Counting the levels of a potential that changes its power

In the continuum in three dimensions, H = −∇² + V(r) (ħ = 1, mass ½), with V(r) = 0.5r arctan(r). For E = 6, 5 and 3.6, limit the number N(ℓ) of levels below E with angular momentum ℓ, and the total Σ(2ℓ + 1)N(ℓ).

Limits and their constants are rounded outwards to the digits shown (lower ones down, upper ones up), before being turned into whole counts. The tables' limits and the percentages come from the printed numbers.

In t = ln r, N(ℓ) counts the levels of −d²/dt² − q below −λ², where λ = ℓ + ½ and q = r²(E − V). At E = 6, q = 6r² − 0.5r³ arctan(r), which peaks at r ≈ 5.5 and vanishes at 8.27. As q ≤ 65.8 ≤ 8.5², only ℓ ≤ 7 can count (Hardy). Each nodal interval needs its own share of ∫q₊^p dt, where q₊ = max(q, 0) (Bargmann for p = 1, otherwise Glaser–Martin–Grosse–Thirring):
∫q₊ dt ≈ 73.792, times 1/2, gives N ≤ 36.90/λ
∫q₊² dt ≈ 3280.7, times 3/16, gives N ≤ 615.2/λ³
∫q₊⁴ dt ≈ 9808000, times 945/8192, gives N ≤ 1132000/λ⁷
∫√q₊ dt ≈ 13.984, times 2/π, gives N ≤ 8.91, as V is monotonic (Calogero–Cohn)
Solvable wells in t, with y ∝ r^b, give both limits. Morse's c + A(2y − y²) has ⌈(√A − √(λ² − c))/|b| − ½⌉ levels. A negative count means none. Interval arithmetic proves:
(a) Aimed at ℓ = 0, y = (r/5.5)² allows q ≥ 65(2y − y²), so N ≥ ⌈3.531 − λ/2⌉.
(b) Aimed at ℓ = 0, y = (r/5.5)^(3/2) allows q ≤ 67(2y − y²), so N ≤ ⌈4.957 − 2λ/3⌉.
The table has the three integral limits that depend on λ, which are to be rounded down, and the lettered ones, which are to be rounded up. Then come the range that all the limits prove, Calogero and Cohn's included, and the true N from a validated node count.
ℓ | p=1 | p=2 | p=4 | (a) | (b) | proved | N
0 | 73.8 | 4930 | 145000000 | 3.28 | 4.63 | 4–5 | 4
1 | 24.6 | 183 | 66300 | 2.78 | 3.96 | 3–4 | 4
2 | 14.8 | 39.4 | 1860 | 2.28 | 3.30 | 3–4 | 3
3 | 10.6 | 14.4 | 176 | 1.78 | 2.63 | 2–3 | 3
4 | 8.20 | 6.76 | 30.3 | 1.28 | 1.96 | 2 | 2
5 | 6.71 | 3.70 | 7.44 | 0.78 | 1.30 | 1–2 | 1
6 | 5.68 | 2.25 | 2.31 | 0.28 | 0.63 | 1 | 1
7 | 4.92 | 1.46 | 0.85 | −0.22 | −0.04 | 0 | 0
The total, 94, is bracketed by 4 + 9 + 15 + 14 + 18 + 11 + 13 = 84 and 5 + 12 + 20 + 21 + 18 + 22 + 13 = 111. For ℓ ≤ 7, Bargmann alone allows 548, and all the integrals 241. Numerically, as λ rises from ½, N drops at λ ≈ 1.85, 3.69, 5.48 and 7.24. These have Σλ ≈ 18.26 and Σλ³ ≈ 600.6, which are 49% and 98% of their Lieb–Thirring limits, 36.90 and 615.2.

At E = 5, q = 5r² − 0.5r³ arctan(r), which peaks at r ≈ 4.7 and vanishes at 7.00. As q ≤ 39.8 ≤ 6.5², only ℓ ≤ 5 can count. The integrals are about 44.572, 1199.0, 1311700 and 10.858, so N ≤ 22.29/λ, 224.9/λ³, 151400/λ⁷ and 6.92.
(a) Aimed at ℓ = 0, y = (r/4.7)² allows q ≥ 39(2y − y²), so N ≥ ⌈2.622 − λ/2⌉.
(b) Aimed at ℓ = 0, y = (r/4.7)^(3/2) allows q ≤ 40(2y − y²), so N ≤ ⌈3.717 − 2λ/3⌉.
ℓ | p=1 | p=2 | p=4 | (a) | (b) | proved | N
0 | 44.6 | 1800 | 19400000 | 2.37 | 3.39 | 3–4 | 3
1 | 14.9 | 66.7 | 8870 | 1.87 | 2.72 | 2–3 | 3
2 | 8.92 | 14.4 | 249 | 1.37 | 2.06 | 2–3 | 2
3 | 6.37 | 5.25 | 23.6 | 0.87 | 1.39 | 1–2 | 2
4 | 4.96 | 2.47 | 4.06 | 0.37 | 0.72 | 1 | 1
5 | 4.06 | 1.36 | 0.995 | −0.13 | 0.06 | 0 | 0
The total, 45, is bracketed by 3 + 6 + 10 + 7 + 9 = 35 and 4 + 9 + 15 + 14 + 9 = 51.

At E = 3.6, q = 3.6r² − 0.5r³ arctan(r), which peaks at r ≈ 3.5 and vanishes at 5.21. As q ≤ 16.4 ≤ 4.5², only ℓ ≤ 3 can count. The integrals are about 18.289, 202.79, 37665.86 and 6.9399, so N ≤ 9.145/λ, 38.03/λ³, 4345/λ⁷ and 4.42.
(a) Aimed at ℓ = 2, y = (r/3.5)² allows q ≥ −0.62 + 17(2y − y²), so N ≥ ⌈1.561 − √(λ² + 0.62)/2⌉.
(b) Aimed at ℓ = 0, y = (r/3.6)² allows q ≥ 16(2y − y²), so N ≥ ⌈1.500 − λ/2⌉.
(c) Aimed at ℓ = 0, y = (r/3.5)^(3/2) allows q ≤ 17(2y − y²), so N ≤ ⌈2.249 − 2λ/3⌉.
ℓ | p=1 | p=2 | p=4 | (a) | (b) | (c) | proved | N
0 | 18.3 | 305 | 557000 | 1.09 | 1.25 | 1.92 | 2 | 2
1 | 6.10 | 11.3 | 255 | 0.71 | 0.75 | 1.25 | 1–2 | 1
2 | 3.66 | 2.44 | 7.12 | 0.25 | 0.25 | 0.59 | 1 | 1
3 | 2.62 | 0.89 | 0.68 | −0.24 | −0.25 | −0.08 | 0 | 0
The total, 10, is bracketed by 2 + 3 + 5 = 10 and 2 + 6 + 5 = 13.